A spin glass with local fields on the square tube, repeating every 20 sites

The infinite square tube consists of the integer points (x, y, z) with y and z each 0 or 1, with metric R² = x² + y² + z². Spins σ = ±1 have H = −Σ J σσ′ − Σ η σ, with bonds on the pairs at R² = 1. The couplings have period (5,0,0). A cell's sites are a (0,0,0), b (1,0,0), c (2,0,0), d (3,0,0), e (4,0,0), f (0,1,0), g (1,1,0), h (2,1,0), i (3,1,0), j (4,1,0), k (0,0,1), l (1,0,1), m (2,0,1), n (3,0,1), o (4,0,1), p (0,1,1), q (1,1,1), r (2,1,1), s (3,1,1), t (4,1,1). Two letters name a bond, which may cross into the next cell. Unless listed, J = 1 and η = 0.

Sample 1: J = −1 on af, cm, fp, gq, kp, lm; η = −1 on h, p, r; η = 1 on n; η = −2 on e, g; η = 2 on o.
Sample 2: J = −1 on jt; η = −1 on b; η = 1 on o; η = −2 on a, k; η = 2 on e.
Sample 3: J = −1 on eo, fj, jt, qr; η = −1 on e, p, s; η = −2 on a, d, o; η = 2 on j, r.
Sample 4: J = −1 on ch, hi, hr, jt; η = −1 on h, k, q; η = 1 on a, b, g, o; η = −2 on i, p; η = 2 on s.

Bound each sample's ground-state energy per cell, E₀, over all configurations of the infinite lattice.

Per cell, E = −S + 2W, where S is the sum of the strengths |J| and |η|, and W is that sum over the broken (positive) terms. A loop with a negative product of J, or a path [a…b] with a negative product of J and its two end fields, must break one of these terms. If such loops and paths are weighted so that those through each term add to at most its strength, their total weight is at most W. Those tried here repeat no letter, paths have at most 6 terms, and loops must close in the infinite lattice.

Sample 1 has S = 50. Its shortest candidate has 3 terms ([eo]), and the best weights give W ≥ 1. Breaking eo in every cell would pay for it, but gives afpk no break. Allowing up to 4, 5, 6 terms (20, 42, 145 candidates) gives 15/2, 17/2, 9.
The certificate puts weight 1 on [eo], abgf, chrm, fjtp, klqp, [gqr], [eako], [hisn], bcdnml. So E₀ ≥ −50 + 2·9 = −32.
Setting σ = +1 only on m breaks af, fp, gq, kp, mn, mr, n, o (a single letter is a field), so W = 9 and E₀ = −32. The shortest loops and paths proved 11% of W. A ground state can break terms with spare strength only at zero density, and here these are de, di, ej, gh, ij, no, ot, rs, st, g, p.

Sample 2 has S = 48. Its shortest candidates have 3 terms ([ae], [ko]), and the best weights give W ≥ 2. Breaking ae, ko in every cell would pay for these, but gives ejto no break. Allowing up to 4, 5 terms (10, 19 candidates) gives 3, 4.
The certificate puts weight 1 on [ae], [ko], ijts, [bcde]. So E₀ ≥ −48 + 2·4 = −40.
Setting σ = −1 on the whole cell breaks jt, e, o, so W = 4 and E₀ = −40. The shortest loops and paths proved 50% of W.

Sample 3 has S = 53. Its shortest candidates have 3 terms ([ej], [eo], [rs]), and the best weights give W ≥ 2. Breaking rs, e in every cell would pay for these, but gives aeok no break. Allowing up to 4, 5 terms (15, 42 candidates) gives 5, 6.
The certificate puts weight 1 on [eo], [rs], aejf, ijts, lmrq, [dchr]. So E₀ ≥ −53 + 2·6 = −41.
Setting σ = +1 only on j, r breaks ej, eo, hr, ij, mr, rs, so W = 6 and E₀ = −41. The shortest loops and paths proved 33% of W.

Sample 4 has S = 53. Its shortest candidates have 3 terms ([ak], [gh], [gq], [hi], [is], [ko]), and the best weights give W ≥ 4. Breaking hi, is, g, k in every cell would pay for these, but gives bchg no break. Allowing up to 4 terms (25 candidates) gives 8.
The certificate puts weight 1 on [gq], [hi], [is], [ko], bchg, ejto, [afp], [pts]. So E₀ ≥ −53 + 2·8 = −37.
Setting σ = −1 only on h breaks gh, jt, i, k, p, q, so W = 8 and E₀ = −37. The shortest loops and paths proved 50% of W.

All this took 0.3 s, with the cell's loops and paths already listed.